He₃⁴⁺ as an unsymmetric line: a lower bound from the local energy of a Jastrow function, built term by term from a shortlist

Two electrons move around these fixed nuclei, with positions (x, y, z) in bohr:
  1: charge 2 at (0, 0, 0.24)
  2: charge 2 at (0, 0, 2.04)
  3: charge 2 at (0, 0, −2.28)
E is the ground-state energy. In atomic units, without the constant repulsion between the nuclei, H = −∇²/2 + V, where ∇ acts on the coordinates of both electrons, u is the distance between them, and V is 1/u plus the sum over electrons and nuclei of −(charge)/(distance). Write Δ for ∇².
A variational calculation with many Gaussians gives −7.156, a little above E (computed). The task is to prove a lower bound without a basis set.

Terms that are alike share a coefficient, and are written as sums:
  Σ is over all the nuclei
  Σ_A is over nucleus 1
  Σ_B is over nucleus 2
  Σ_C is over nucleus 3
  Σ_K is over the pair (1, 2), 1.8 apart
  Σ_M is over the pair (2, 3), 4.3 apart
Inside a sum, a is an electron's distance from the first nucleus and b from the second. So |∇a| = 1 and Δa = 2/a, and c = ∇a·∇b is the cosine of the angle between the directions to the two nuclei. Also r² = x² + y² + z². A term for one electron stands for its sum over both.
Terms for both electrons depend on u and, inside a sum, on the electrons' distances a₁ and a₂ from the nucleus, on Hylleraas's coordinates s = a₁ + a₂ and t = a₁ − a₂, and on the scalar product h of their positions measured from it. In those terms p = a₁a₂, and c is instead h/p, the cosine of the angle between the electrons. Then
  |∇s|² = 2, |∇t|² = 2, |∇u|² = 2, |∇h|² = (s² + t²)/2, ∇s·∇t = 0, ∇s·∇u = s(1 − c)/u, ∇s·∇h = sc, ∇t·∇u = t(1 + c)/u, ∇t·∇h = −tc, ∇u·∇h = −u, Δs = 2s/p, Δt = −2t/p, Δu = 4/u, Δh = 0.

The local energy of φ = exp(−S) is
  W = Hφ/φ = V + ΔS/2 − |∇S|²/2.
For any state ψ, integration by parts gives ⟨ψ|H − W|ψ⟩ = ∫|∇ψ − ψ∇φ/φ|²/2 ≥ 0, so E ≥ inf W (Barta's inequality). Here S must be finite inside the region. It may have cusps, but no kink across a surface, which would add a delta function to W. W is concave in the coefficients of S, so optimizing them is a convex problem with one constraint for each configuration, and only a few constraints are active. Adding a multiple of f to S changes W at the rate Δf/2 − ∇S·∇f. It can raise the best bound by at most its coefficient times the sum of these rates, weighted by the active constraints' Lagrange multipliers. Limits are for ε → 0⁺. Where W diverges, the constraint is that its leading coefficient is not negative, and the rates are those of that coefficient. The rates use the printed coefficients. Multipliers and optimized values are only computed. The multipliers add up to 1, apart from those where W diverges, and negligible ones are left out. “Proved” means that W ≥ the bound was verified for all configurations by interval arithmetic on boxes, with 1/r as a coordinate far away, and with each pole bounded through its coefficient. In six dimensions that is costly, so only the last S is proved. To keep it affordable, the optimization holds the coefficient of each pole at a nucleus above 0.024, and that of 1/u above 0.15. The proved bound is rounded down, and the gaps and the final percentage come from the printed energies.

Start with S = α Σ_A(a) + β Σ_B(a) + γ Σ_C(a), a product of orbitals on all the nuclei. W's poles at the nuclei must not be negative, so α ≥ 2, β ≥ 2 and γ ≥ 2. But far away all the ∇a are parallel, so |∇S|² tends to at least 72, and the best bound is only −36. S needs each cusp only near its own nucleus.

The first new term comes from a scan of logarithms and reciprocals of sums over the nuclei, with constants sized from the charges and the variational calculation. Every candidate in turn is added, with all the coefficients roughly optimized, and one is picked by how much of the gap to the computed E it closes, with a penalty for its length. The other candidates shown are sampled afterwards, favouring those that gain, but leaving out any that beat it or nearly tie.

Round 1. About 80 candidates are tried for a term δf, including these:
  f = ln(0.7 Σ_A(exp(−4a)) + Σ_B(exp(−4a)) + Σ_C(exp(−4a))).
  f = ln(Σ(1/(3 + a))), for which, with m for the sum, ∇m = Σ((−1/(3 + a)²)∇a), Δm = Σ(2/(3 + a)³ − 2/(a(3 + a)²)) and Δf = Δm/m − |∇m|²/m².
  f = ln(Σ(1/(2 + a²))), for which, with m for the sum, ∇m = Σ((−2a/(2 + a²)²)∇a), Δm = Σ(8a²/(2 + a²)³ − 6/(2 + a²)²) and Δf = Δm/m − |∇m|²/m².
  f = ln(Σ(exp(−1.5a))), for which, with m for the sum, ∇m = Σ((−1.5 exp(−1.5a))∇a), Δm = Σ((2.25 − 3/a) exp(−1.5a)) and Δf = Δm/m − |∇m|²/m².
With all the coefficients optimized again:
  f | best δ | bound
  ln(0.7 Σ_A(exp(−4a)) + Σ_B(exp(−4a)) + Σ_C(exp(−4a))) | −0.40 | −10.2
  ln(Σ(1/(3 + a))) | −21 | −8.9
  ln(Σ(1/(2 + a²))) | no gain (meaning under about 1% of what is left to gain)
  ln(Σ(exp(−1.5a))) | −1.4 | −7.6
Keep ln(Σ(exp(−1.5a))), so that S = α Σ_A(a) + β Σ_B(a) + γ Σ_C(a) + δ ln(Σ(exp(−1.5a))).
Refined further, the optimum has δ ≈ −1.41, γ ≈ 0.0137, β ≈ 0.0433 and α ≈ 0.0819, and before rounding gives inf W ≈ −7.63 (computed), which leaves a gap of 0.47 to the computed E.
At the optimum, the active constraints are:
  (1) electron 1 at (−0.62, 0.01, 0.84), 0.86 from nucleus 1; electron 2 at (0.83, 0, −0.09), 0.89 from nucleus 1; u ≈ 1.7: multiplier 1
  (2) electron 1 at (ε, 0, 0.24), on nucleus 1; electron 2 at (1.6, 0, 5), 3.4 from nucleus 2; u ≈ 5.0: εW → α − 1.38δ − 2 (to three digits), multiplier 1
  (3) electron 1 at (ε, 0, 2.04), on nucleus 2; electron 2 at (0.1, 0, −0.3), 0.55 from nucleus 1; u ≈ 2.3: εW → β − 1.4δ − 2 (to three digits), multiplier 0.39

Later terms often gain nothing until others are there, so a larger search, which is not shown, first makes a shortlist. From about 250 simple terms, sized in the same way, it adds many to S, picking each to reduce the mean square of W's shortfall below a goal near the computed E. It then drops the least useful of them until eight are left, and repeats the adding and dropping twice more.
The later rounds go back to the S of round 1, and only decide in what order to add these terms, and when to stop. Each optimizes roughly with every unused one, then fully with the three that look best, and keeps the best of those. Their pairs are tried too, and the best pair is kept instead if it does clearly better and none of the three gains much alone. Only then are the pairs shown, without near-ties. A few other terms are drawn at random for comparison. They are never kept, and are left out if they nearly tie with the best of the three, or beat it.

Round 2. The shortlist has eight candidates for a term ηf, and these look best:
  f = Σ(u/(3 + s)), Δf = Σ(4/(u(3 + s)) − 2s(1 − c)/(u(3 + s)²) − 2su/(p(3 + s)²) + 4u/(3 + s)³).
  f = Σ(h/(0.5 + s)²), Δf = Σ(−4hs/(p(0.5 + s)³) − 4sc/(0.5 + s)³ + 12h/(0.5 + s)⁴).
  f = u/(2 + u), Δf = 4/(u(2 + u)) − 8/(2 + u)² + 4u/(2 + u)³.
Others, for comparison:
  f = Σ_M(ln(a² + b²)), Δf = Σ_M(12/(a² + b²) − 4a²/(a² + b²)² − 4b²/(a² + b²)² − 8abc/(a² + b²)²).
  f = ln(Σ_A(exp(−4a)) + Σ_B(exp(−4a)) + 0.7 Σ_C(exp(−4a))).
With all the coefficients optimized again:
  f | rates at (1), (2), (3) | weighted sum | best η | bound
  Σ(u/(3 + s)) | −1.0, −0.078, −0.082 | −1.1 | −0.12 | −7.52
  Σ(h/(0.5 + s)²) | 0.78, 0, 0 | 0.78 | 0.12 | −7.54
  u/(2 + u) | −0.39, 0, 0 | −0.39 | −0.45 | −7.49
  Σ_M(ln(a² + b²)) | −0.054, 0, 0 | −0.054 | −0.15 | −7.63
  ln(Σ_A(exp(−4a)) + Σ_B(exp(−4a)) + 0.7 Σ_C(exp(−4a))) | 6.0, −4.0, −4.0 | 0.44 | no gain
Keep u/(2 + u), so that S = α Σ_A(a) + β Σ_B(a) + γ Σ_C(a) + δ ln(Σ(exp(−1.5a))) + ηu/(2 + u).
Refined further, the optimum has η ≈ −0.456, δ ≈ −1.38, γ ≈ 0.0341, β ≈ 0.0899 and α ≈ 0.14, and before rounding gives inf W ≈ −7.49 (computed), which leaves a gap of 0.33.
At the optimum, the active constraints are:
  (1) electron 1 at (0.29, 0, 0.39), 0.33 from nucleus 1; electron 2 at (0.65, 0, 1.82), 0.69 from nucleus 2; u ≈ 1.5: multiplier 0.5
  (2) electron 1 at (0.05, 0, 2.33), 0.29 from nucleus 2; electron 2 at (0.41, 0, −0.14), 0.56 from nucleus 1; u ≈ 2.5: multiplier 0.2
  (3) electron 1 at (0.4, 0, −0.2), 0.59 from nucleus 1; electron 2 at (0.6, 0, 1.6), 0.74 from nucleus 2; u ≈ 1.8: multiplier 0.12
  (4) electron 1 at (0.9, 0, −0.1), 0.96 from nucleus 1; electron 2 at (−0.9, 0, 0.9), 1.1 from nucleus 1; u ≈ 2.1: multiplier 0.1
  (5) electron 1 at (0.6, 0, −0.2), 0.74 from nucleus 1; electron 2 at (−0.8, 0, 1.4), 1.0 from nucleus 2; u ≈ 2.1: multiplier 0.08
  (6) electron 1 at (ε, 0, 2.04), on nucleus 2; electron 2 at (0.1, 0, −0.3), 0.55 from nucleus 1; u ≈ 2.3: εW → β − 1.4δ − 2 (to three digits), multiplier 0.061

Round 3. The shortlist has seven candidates for a term ζf, and these look best:
  f = Σ(t²/(1 + u)²), Δf = Σ(4/(1 + u)² − 4t²/(p(1 + u)²) − 8t²(2 + c)/(u(1 + u)³) + 12t²/(1 + u)⁴).
  f = Σ_A(t²/(0.5 + s + u)), Δf = Σ_A(4/(0.5 + s + u) − 4t²/(p(0.5 + s + u)) − 4t²(2 + c)/(u(0.5 + s + u)²) − 2st²/(p(0.5 + s + u)²) + 4st²(1 − c)/(u(0.5 + s + u)³) + 8t²/(0.5 + s + u)³).
  f = ln(Σ_A(exp(−1.5a)) + Σ_B(exp(−1.5a)) + 0.7 Σ_C(exp(−1.5a))).
Others, for comparison:
  f = Σ_B(h²/(3 + s)⁴), Δf = Σ_B((s² + t²)/(3 + s)⁴ − 8h²s/(p(3 + s)⁵) − 16hsc/(3 + s)⁵ + 40h²/(3 + s)⁶).
  f = Σ_B(t²/(1 + u)²), Δf = Σ_B(4/(1 + u)² − 4t²/(p(1 + u)²) − 8t²(2 + c)/(u(1 + u)³) + 12t²/(1 + u)⁴).
  f = ln(Σ_A(exp(−a)) + 1.5 Σ_B(exp(−a)) + Σ_C(exp(−a))).
  f = Σ_B(u/(0.5 + s)²), Δf = Σ_B(4/(u(0.5 + s)²) − 4s(1 − c)/(u(0.5 + s)³) − 4su/(p(0.5 + s)³) + 12u/(0.5 + s)⁴).
With all the coefficients optimized again:
  f | rates at (1), (2), (3), (4), (5), (6) | weighted sum | best ζ | bound
  Σ(t²/(1 + u)²) | −1.1, −0.39, −0.55, 0.60, 0.60, −0.42 | −0.61 | −0.057 | −7.48
  Σ_A(t²/(0.5 + s + u)) | −0.83, −0.088, 0.74, 0.46, 0.64, 0 | −0.25 | no gain
  ln(Σ_A(exp(−1.5a)) + Σ_B(exp(−1.5a)) + 0.7 Σ_C(exp(−1.5a))) | −0.572, −0.949, 1.07, 2.57, 1.89, −1.40 | −0.025 | −1.7 | −7.47
  Σ_B(h²/(3 + s)⁴) | 0.00055, −0.0033, −0.0022, 0.0076, 0.0052, 0 | 0.00053 | no gain
  Σ_B(t²/(1 + u)²) | 0.38, 0.11, −0.33, 0.18, 0.19, −0.42 | 0.18 | no gain
  ln(Σ_A(exp(−a)) + 1.5 Σ_B(exp(−a)) + Σ_C(exp(−a))) | −0.27, −0.45, 0.63, 1.5, 1.1, −0.89 | 0.034 | 0.25 | −7.49
  Σ_B(u/(0.5 + s)²) | 0.25, −0.28, 0.17, −0.068, 0.0020, −0.20 | 0.071 | no gain
Some pairs, as ζf + κg:
  f | g | best ζ, κ | bound
  ln(Σ_A(exp(−1.5a)) + Σ_B(exp(−1.5a)) + 0.7 Σ_C(exp(−1.5a))) | Σ(t²/(1 + u)²) | −1.8, −0.067 | −7.46
  ln(Σ_A(exp(−1.5a)) + Σ_B(exp(−1.5a)) + 0.7 Σ_C(exp(−1.5a))) | Σ_A(t²/(0.5 + s + u)) | −1.8, −0.022 | −7.47
  Σ(t²/(1 + u)²) | Σ_A(t²/(0.5 + s + u)) | −0.057, −0.00020 | −7.48
Keep ln(Σ_A(exp(−1.5a)) + Σ_B(exp(−1.5a)) + 0.7 Σ_C(exp(−1.5a))) and Σ(t²/(1 + u)²), so that S = α Σ_A(a) + β Σ_B(a) + γ Σ_C(a) + δ ln(Σ(exp(−1.5a))) + ηu/(2 + u) + ζ ln(Σ_A(exp(−1.5a)) + Σ_B(exp(−1.5a)) + 0.7 Σ_C(exp(−1.5a))) + κ Σ(t²/(1 + u)²).
Refined further, the optimum has κ ≈ −0.0648, ζ ≈ −1.84, η ≈ −0.639, δ ≈ 0.476, γ ≈ 0.0672, β ≈ 0.114 and α ≈ 0.137, and before rounding gives inf W ≈ −7.455 (computed), which leaves a gap of 0.30.
At the optimum, the active constraints are:
  (1) electron 1 at (0.88, 0, −0.33), 1.0 from nucleus 1; electron 2 at (−0.85, 0, 1.34), 1.1 from nucleus 2; u ≈ 2.4: multiplier 0.5
  (2) electron 1 at (0.23, 0, 0.5), 0.35 from nucleus 1; electron 2 at (0.58, 0, 1.7), 0.67 from nucleus 2; u ≈ 1.3: multiplier 0.35
  (3) electron 1 at (0, 0, −2.8), 0.52 from nucleus 3; electron 2 at (0.6, 0, 0.6), 0.70 from nucleus 1; u ≈ 3.5: multiplier 0.12
  (4) electron 1 at (0, 0, 2.4), 0.36 from nucleus 2; electron 2 at (0.7, 0, −0.2), 0.83 from nucleus 1; u ≈ 2.7: multiplier 0.03
  (5) electron 1 at (ε, 0, 2.04), on nucleus 2; electron 2 at (0.9/ε, 0, 0.4/ε), far away: εW → β − 1.4δ − 1.4ζ − 2 (to three digits), multiplier 0.44
  (6) electron 1 at (ε, 0, 0.24), on nucleus 1; electron 2 at (1/ε, 0, −0.1/ε), far away: εW → α − 1.38δ − 1.38ζ − 2 (to three digits), multiplier 0.4

Round 4. The shortlist has five candidates for a term νf, and these look best:
  f = Σ_K(1/(0.1 + ab)), Δf = Σ_K(−2a/(b(0.1 + ab)²) − 2b/(a(0.1 + ab)²) − 2c/(0.1 + ab)² + 2a²/(0.1 + ab)³ + 2b²/(0.1 + ab)³ + 4abc/(0.1 + ab)³).
  f = Σ(t²/((1 + s)(1 + u))), Δf = Σ(4/((1 + s)(1 + u)) − 4t²/(p(1 + s)(1 + u)) − 4t²(2 + c)/(u(1 + s)(1 + u)²) + 4t²/((1 + s)(1 + u)³) − 2st²/(p(1 + s)²(1 + u)) + 2st²(1 − c)/(u(1 + s)²(1 + u)²) + 4t²/((1 + s)³(1 + u))).
  f = Σ(u/(3 + s)).
Others, for comparison:
  f = Σ_B(t²/(1 + u)), Δf = Σ_B(4/(1 + u) − 4t²/(p(1 + u)) − 4t²(2 + c)/(u(1 + u)²) + 4t²/(1 + u)³).
  f = Σ_B(u/(1 + s)), Δf = Σ_B(4/(u(1 + s)) − 2s(1 − c)/(u(1 + s)²) − 2su/(p(1 + s)²) + 4u/(1 + s)³).
  f = Σ(t²/(3 + s + u)), Δf = Σ(4/(3 + s + u) − 4t²/(p(3 + s + u)) − 4t²(2 + c)/(u(3 + s + u)²) − 2st²/(p(3 + s + u)²) + 4st²(1 − c)/(u(3 + s + u)³) + 8t²/(3 + s + u)³).
  f = Σ_B(u/(3 + s)), Δf = Σ_B(4/(u(3 + s)) − 2s(1 − c)/(u(3 + s)²) − 2su/(p(3 + s)²) + 4u/(3 + s)³).
With all the coefficients optimized again:
  f | rates at (1), (2), (3), (4), (5), (6) | weighted sum | best ν | bound
  Σ_K(1/(0.1 + ab)) | 1.9, 5.0, 1.8, 9.2, −180, −180 | −150 | −0.00012 | −7.449
  Σ(t²/((1 + s)(1 + u))) | 0.39, 0.067, 0.21, −0.021, 0, 0 | 0.24 | 0.11 | −7.441
  Σ(u/(3 + s)) | −0.841, 1.43, −0.720, −1.07, 0, 0 | −0.039 | no gain
  Σ_B(t²/(1 + u)) | 0.29, 1.6, −2.3, −0.11, −2.0, 0 | −0.45 | no gain
  Σ_B(u/(1 + s)) | −0.29, 0.80, −0.21, −0.71, 0, 0 | 0.089 | no gain
  Σ(t²/(3 + s + u)) | 0.42, 0.93, −0.80, −1.1, −1.3, −1.3 | −0.69 | no gain
  Σ_B(u/(3 + s)) | −0.247, 0.522, −0.185, −0.495, 0, 0 | 0.022 | no gain
Keep Σ(t²/((1 + s)(1 + u))), so that S = α Σ_A(a) + β Σ_B(a) + γ Σ_C(a) + δ ln(Σ(exp(−1.5a))) + ηu/(2 + u) + ζ ln(Σ_A(exp(−1.5a)) + Σ_B(exp(−1.5a)) + 0.7 Σ_C(exp(−1.5a))) + κ Σ(t²/(1 + u)²) + ν Σ(t²/((1 + s)(1 + u))).
Refined further, the optimum has ν ≈ 0.105, κ ≈ −0.136, ζ ≈ −1.39, η ≈ −0.751, δ ≈ 0.0235, γ ≈ 0.0585, β ≈ 0.116 and α ≈ 0.142, and before rounding gives inf W ≈ −7.441 (computed), which leaves a gap of 0.29.
At the optimum, the active constraints are:
  (1) electron 1 at (0.8, 0, −0.3), 0.97 from nucleus 1; electron 2 at (−0.8, 0, 1.5), 0.97 from nucleus 2; u ≈ 2.4: multiplier 0.45
  (2) electron 1 at (0.03, 0, 0.51), 0.27 from nucleus 1; electron 2 at (0.55, 0, 1.57), 0.72 from nucleus 2; u ≈ 1.2: multiplier 0.32
  (3) electron 1 at (−0.02, 0, −2.7), 0.42 from nucleus 3; electron 2 at (0.55, 0, 0.68), 0.70 from nucleus 1; u ≈ 3.4: multiplier 0.23
  (4) electron 1 at (ε, 0, 2.04), on nucleus 2; electron 2 at (0.7, 0, −2.5), 0.73 from nucleus 3; u ≈ 4.6: εW → β − 1.4δ − 1.4ζ − 0.294κ − 0.414ν − 2 (to three digits), multiplier 0.29
  (5) electron 1 at (ε, 0, 0.24), on nucleus 1; electron 2 at (0.1, 0, −4.2), 1.9 from nucleus 3; u ≈ 4.4: εW → α − 1.38δ − 1.38ζ − 0.3κ − 0.422ν − 2 (to three digits), multiplier 0.14

Round 5. The shortlist has four candidates for a term τf, and these look best:
  f = Σ(h/(0.5 + s)²).
  f = Σ(u/(3 + s)).
  f = Σ_A(t²/(0.5 + s + u)).
Others, for comparison:
  f = Σ(t²/(3 + s)), Δf = Σ(4/(3 + s) − 4t²/(p(3 + s)) − 2st²/(p(3 + s)²) + 4t²/(3 + s)³).
  f = Σ_B(h/(0.5 + s)²), Δf = Σ_B(−4hs/(p(0.5 + s)³) − 4sc/(0.5 + s)³ + 12h/(0.5 + s)⁴).
  f = Σ_B(u³/(0.5 + s)³), Δf = Σ_B(24u/(0.5 + s)³ − 18su(1 − c)/(0.5 + s)⁴ − 6su³/(p(0.5 + s)⁴) + 24u³/(0.5 + s)⁵).
With all the coefficients optimized again:
  f | rates at (1), (2), (3), (4), (5) | weighted sum | best τ | bound
  Σ(h/(0.5 + s)²) | 0.64, −1.2, 0.68, 0, 0 | 0.060 | no gain
  Σ(u/(3 + s)) | −0.79, 1.4, −0.81, −0.080, −0.080 | −0.13 | −0.090 | −7.433
  Σ_A(t²/(0.5 + s + u)) | 0.58, −1.2, −0.36, 0, −1.2 | −0.37 | −0.024 | −7.436
  Σ(t²/(3 + s)) | 0.62, 1.4, −2.2, −1.6, −1.5 | −0.45 | no gain
  Σ_B(h/(0.5 + s)²) | 0.13, −0.26, 0.034, 0, 0 | −0.017 | no gain
  Σ_B(u³/(0.5 + s)³) | −0.11, 0.77, −0.11, −0.43, 0 | 0.047 | no gain
Some pairs, as τf + ξg:
  f | g | best τ, ξ | bound
  Σ_A(t²/(0.5 + s + u)) | Σ(h/(0.5 + s)²) | −0.029, 0.040 | −7.433
  Σ(u/(3 + s)) | Σ_A(t²/(0.5 + s + u)) | −0.073, −0.026 | −7.428
  Σ(u/(3 + s)) | Σ(h/(0.5 + s)²) | −0.35, −0.22 | −7.420
Keep Σ(u/(3 + s)) and Σ(h/(0.5 + s)²), so that S = α Σ_A(a) + β Σ_B(a) + γ Σ_C(a) + δ ln(Σ(exp(−1.5a))) + ηu/(2 + u) + ζ ln(Σ_A(exp(−1.5a)) + Σ_B(exp(−1.5a)) + 0.7 Σ_C(exp(−1.5a))) + κ Σ(t²/(1 + u)²) + ν Σ(t²/((1 + s)(1 + u))) + τ Σ(u/(3 + s)) + ξ Σ(h/(0.5 + s)²).
Refined further, the optimum has ξ ≈ −0.228, τ ≈ −0.366, ν ≈ 0.223, κ ≈ −0.181, ζ ≈ −1.95, η ≈ −0.334, δ ≈ 0.579, γ ≈ 0.0672, β ≈ 0.121 and α ≈ 0.142, and before rounding gives inf W ≈ −7.42 (computed), which leaves a gap of 0.26.
At the optimum, the active constraints with the largest multipliers, apart from those where W diverges, are:
  (1) electron 1 at (0.1, 0.3, 0.5), 0.41 from nucleus 1; electron 2 at (0.7, 0, 1.6), 0.83 from nucleus 2; u ≈ 1.3: multiplier 0.44
  (2) electron 1 at (−0.7, 0, 1.4), 0.95 from nucleus 2; electron 2 at (0.8, 0, −0.4), 1.0 from nucleus 1; u ≈ 2.3: multiplier 0.33
  (3) electron 1 at (−0.01, 0, −2.72), 0.44 from nucleus 3; electron 2 at (0.65, 0, 0.62), 0.75 from nucleus 1; u ≈ 3.4: multiplier 0.09
  (4) electron 1 at (−0.1, 0, 2.36), 0.34 from nucleus 2; electron 2 at (0.43, 0, 0.47), 0.49 from nucleus 1; u ≈ 2.0: multiplier 0.07

Round 6. The shortlist has two candidates for a term θf:
  f = Σ_A(t²/(0.5 + s + u)).
  f = Σ_K(1/(0.1 + ab)).
Another, for comparison:
  f = Σ_B(h²/(3 + s)⁴).
With all the coefficients optimized again:
  f | best θ | bound
  Σ_A(t²/(0.5 + s + u)) | −0.045 | −7.413
  Σ_K(1/(0.1 + ab)) | −0.00018 | −7.411
  Σ_B(h²/(3 + s)⁴) | no gain
One pair, as θf + ωg:
  f | g | best θ, ω | bound
  Σ_K(1/(0.1 + ab)) | Σ_A(t²/(0.5 + s + u)) | −0.00021, −0.098 | −7.395
Keep Σ_K(1/(0.1 + ab)) and Σ_A(t²/(0.5 + s + u)), so that S = α Σ_A(a) + β Σ_B(a) + γ Σ_C(a) + δ ln(Σ(exp(−1.5a))) + ηu/(2 + u) + ζ ln(Σ_A(exp(−1.5a)) + Σ_B(exp(−1.5a)) + 0.7 Σ_C(exp(−1.5a))) + κ Σ(t²/(1 + u)²) + ν Σ(t²/((1 + s)(1 + u))) + τ Σ(u/(3 + s)) + ξ Σ(h/(0.5 + s)²) + θ Σ_K(1/(0.1 + ab)) + ω Σ_A(t²/(0.5 + s + u)).
Refined further, the optimum has ω ≈ −0.0958, θ ≈ −0.000205, ξ ≈ −0.284, τ ≈ −0.397, ν ≈ 0.346, κ ≈ −0.178, ζ ≈ −2.2, η ≈ −0.324, δ ≈ 0.822, γ ≈ 0.136, β ≈ 0.159 and α ≈ 0.078, and before rounding gives inf W ≈ −7.395 (computed), which leaves a gap of 0.24.

With the coefficients rounded one at a time, optimizing the rest again, and with room left for the interval arithmetic,
  S = 0.08 Σ_A(a) + 0.164 Σ_B(a) + 0.136 Σ_C(a) + 0.619 ln(Σ(exp(−1.5a))) − 0.36u/(2 + u) − 2 ln(Σ_A(exp(−1.5a)) + Σ_B(exp(−1.5a)) + 0.7 Σ_C(exp(−1.5a))) − 0.18 Σ(t²/(1 + u)²) + 0.35 Σ(t²/((1 + s)(1 + u))) − 0.4 Σ(u/(3 + s)) − 0.3 Σ(h/(0.5 + s)²) − 0.0002 Σ_K(1/(0.1 + ab)) − 0.1 Σ_A(t²/(0.5 + s + u))
is proved to give E ≥ −7.42. Without the electrons' repulsion the energy would be −8.005 (computed), so the bound recovers about 69% of what the repulsion adds.